Keeping one direction of a positive remainder for a sech-type well in four-dimensional hyperbolic space

(a) A particle in four-dimensional hyperbolic space of curvature −1 has H = −∇² + V with V = −20 sech⁴r (ħ²/2m = 1), where r is the distance from a fixed point. E₀ is its lowest energy. Compare V with a solvable potential, then improve that bound by the Cauchy–Schwarz inequality.
(b) As in (a), with V = −36 sech⁴r.
(c) As in (a), with V = −60 sech⁴r.

Bounds are rounded outwards (lower ones down, upper ones up). Percentages come from the rounded numbers as printed.

(a) The ground state has no node, so work among radial states. Here ∇²ψ = ψ″ + 3ψ′ coth r, with weight sinh³r. Put y = sech²r ∈ (0, 1], so that y′ = −2y tanh r, tanh²r = 1 − y and V = −20y².

With the Pöschl–Teller potential V₀ = −20y, H₀ has levels eₙ = 9/4 − (5/2 − 2n)² for n < 5/4, and a continuum from 9/4. It has φ = sech⁴r at energy e₀ = −4 and a gap Δ = 6 above it. The remainder P = V − V₀ is nonnegative,
  V − V₀ = 20y − 20y² = 20y(1 − y) ≥ 0
and dropping it gives E₀ ≥ −4.

Keep instead P ≥ |Pφ⟩⟨Pφ|/⟨P⟩ and H₀ ≥ e₀ + Δ(1 − |φ⟩⟨φ|). Their sum exceeds e₀ by at least the lower eigenvalue δ of a 2 × 2 matrix on the span of φ and Pφ, with trace Δ + ⟨P²⟩/⟨P⟩ and determinant Δ⟨P⟩. Averaging over the normalized φ², ⟨yⁿ⁺¹⟩/⟨yⁿ⟩ = (2n + 5)/(2n + 9), so ⟨y⟩ = 5/9, ⟨y²⟩ = 35/99, ⟨y³⟩ = 35/143 and ⟨y⁴⟩ = 7/39. Then
  ⟨P⟩ = ⟨20y − 20y²⟩ = 100/9 − 700/99 = 400/99
  ⟨P²⟩ = ⟨400y² − 800y³ + 400y⁴⟩ = 14000/99 − 28000/143 + 2800/39 = 22400/1287
  trace = 6 + (22400/1287)/(400/99) = 134/13 and determinant = 800/33
so E₀ ≥ −4 + δ = −4 + 67/13 − √((67/13)² − 800/33) > −0.370. From above, φ itself gives E₀ ≤ −4 + 400/99 = 4/99 < 0.041.

Take ψ = (1 + 2y)φ with φ = sech³r, so that ψ′/φ = (−3 − 10y) tanh r. Averaging over the normalized φ², ⟨yⁿ⁺¹⟩/⟨yⁿ⟩ = (2n + 3)/(2n + 7), so ⟨y⟩ = 3/7, ⟨y²⟩ = 5/21, ⟨y³⟩ = 5/33 and ⟨y⁴⟩ = 15/143. Then
  norm = ⟨1 + 4y + 4y²⟩ = 1 + 12/7 + 20/21 = 11/3
  kinetic = ⟨9 + 51y + 40y² − 100y³⟩ = 9 + 153/7 + 200/21 − 500/33 = 5828/231
  potential = ⟨−20y² − 80y³ − 80y⁴⟩ = −100/21 − 400/33 − 1200/143 = −2300/91
and E₀ ≤ (5828/231 − 2300/91)/(11/3) = −136/11011 < −0.012.

So −0.370 ≤ E₀ ≤ −0.012, a gap of 16% of the binding energy (2.28 below the continuum at 9/4). Numerically (uncertified) E₀ ≈ −0.0269. On the same scale the lower bounds −4.000 and −0.370 miss it by 174% and 15%, and the upper bounds 0.041 and −0.012 by 3.0% and 0.65%. The projection recovers 91% of what dropping P lost.

(b) Put y = sech²r ∈ (0, 1], so that y′ = −2y tanh r, tanh²r = 1 − y and V = −36y².

With the Pöschl–Teller potential V₀ = −143y/4, H₀ has levels eₙ = 9/4 − (4 − 2n)² for n < 2, and a continuum from 9/4. It has φ = (sech r)^(11/2) at energy e₀ = −55/4 and a gap Δ = 12 above it. The remainder P = V − V₀ + 1/4 is nonnegative,
  V − V₀ + 1/4 = 1/4 + 143y/4 − 36y² = (1 − y)(1/4 + 36y) ≥ 0
and dropping it gives E₀ ≥ −55/4 − 1/4 = −14.

Averaging over the normalized φ², ⟨yⁿ⁺¹⟩/⟨yⁿ⟩ = (n + 4)/(n + 6), so ⟨y⟩ = 2/3, ⟨y²⟩ = 10/21, ⟨y³⟩ = 5/14 and ⟨y⁴⟩ = 5/18. Then
  ⟨P⟩ = ⟨1/4 + 143y/4 − 36y²⟩ = 1/4 + 143/6 − 120/7 = 583/84
  ⟨P²⟩ = ⟨1/16 + 143y/8 + 20161y²/16 − 2574y³ + 1296y⁴⟩ = 1/16 + 143/12 + 100805/168 − 6435/7 + 360 = 5905/112
  trace = 12 + (5905/112)/(583/84) = 45699/2332 and determinant = 583/7
so E₀ ≥ −14 + δ = −14 + 45699/4664 − √((45699/4664)² − 583/7) > −7.769. From above, φ itself gives E₀ ≤ −14 + 583/84 = −593/84 < −7.059.

Take ψ = (1 + y)φ with φ = (sech r)^(11/2), so that ψ′/φ = (−11/2 − 15y/2) tanh r. With the same moments,
  norm = ⟨1 + 2y + y²⟩ = 1 + 4/3 + 10/21 = 59/21
  kinetic = ⟨121/4 + 209y/4 − 105y²/4 − 225y³/4⟩ = 121/4 + 209/6 − 25/2 − 1125/56 = 5459/168
  potential = ⟨−36y² − 72y³ − 36y⁴⟩ = −120/7 − 180/7 − 10 = −370/7
and E₀ ≤ (5459/168 − 370/7)/(59/21) = −3421/472 < −7.247.

So −7.769 ≤ E₀ ≤ −7.247, a gap of 5.5% of the binding energy (9.52 below the continuum at 9/4). Numerically (uncertified) E₀ ≈ −7.2718. On the same scale the lower bounds −14.000 and −7.769 miss it by 71% and 5.2%, and the upper bounds −7.059 and −7.247 by 2.2% and 0.26%. The projection recovers 93% of what dropping P lost.

(c) Put y = sech²r ∈ (0, 1], so that y′ = −2y tanh r, tanh²r = 1 − y and V = −60y².

With the Pöschl–Teller potential V₀ = −255y/4, H₀ has levels eₙ = 9/4 − (6 − 2n)² for n < 3, and a continuum from 9/4. It has φ = (sech r)^(15/2) at energy e₀ = −135/4 and a gap Δ = 20 above it. The remainder P = V − V₀ is nonnegative,
  V − V₀ = 255y/4 − 60y² = y(255/4 − 60y) ≥ 0
and dropping it gives E₀ ≥ −135/4.

Averaging over the normalized φ², ⟨yⁿ⁺¹⟩/⟨yⁿ⟩ = (n + 6)/(n + 8), so ⟨y⟩ = 3/4, ⟨y²⟩ = 7/12, ⟨y³⟩ = 7/15 and ⟨y⁴⟩ = 21/55. Then
  ⟨P⟩ = ⟨255y/4 − 60y²⟩ = 765/16 − 35 = 205/16
  ⟨P²⟩ = ⟨65025y²/16 − 7650y³ + 3600y⁴⟩ = 151725/64 − 3570 + 15120/11 = 123375/704
  trace = 20 + (123375/704)/(205/16) = 60755/1804 and determinant = 1025/4
so E₀ ≥ −135/4 + δ = −135/4 + 60755/3608 − √((60755/3608)² − 1025/4) > −22.14. From above, φ itself gives E₀ ≤ −135/4 + 205/16 = −335/16 < −20.93.

The state ψ = (sech r)^a has ⟨yⁿ⁺¹⟩/⟨yⁿ⟩ = (2a + 2n − 3)/(2a + 2n + 1), and kinetic energy 4a²/(2a + 1). So ⟨H⟩ = 4a²/(2a + 1) − 60(2a − 1)(2a − 3)/((2a + 1)(2a + 3)), which has a minimum near a = 8.83, and a = 9 gives E₀ ≤ 324/19 − 5100/133 = −2832/133 < −21.29.

So −22.14 ≤ E₀ ≤ −21.29, a gap of 3.6% of the binding energy (23.6 below the continuum at 9/4). Numerically (uncertified) E₀ ≈ −21.336. On the same scale the lower bounds −33.75 and −22.14 miss it by 53% and 3.4%, and the upper bounds −20.93 and −21.29 by 1.7% and 0.19%. The projection recovers 94% of what dropping P lost.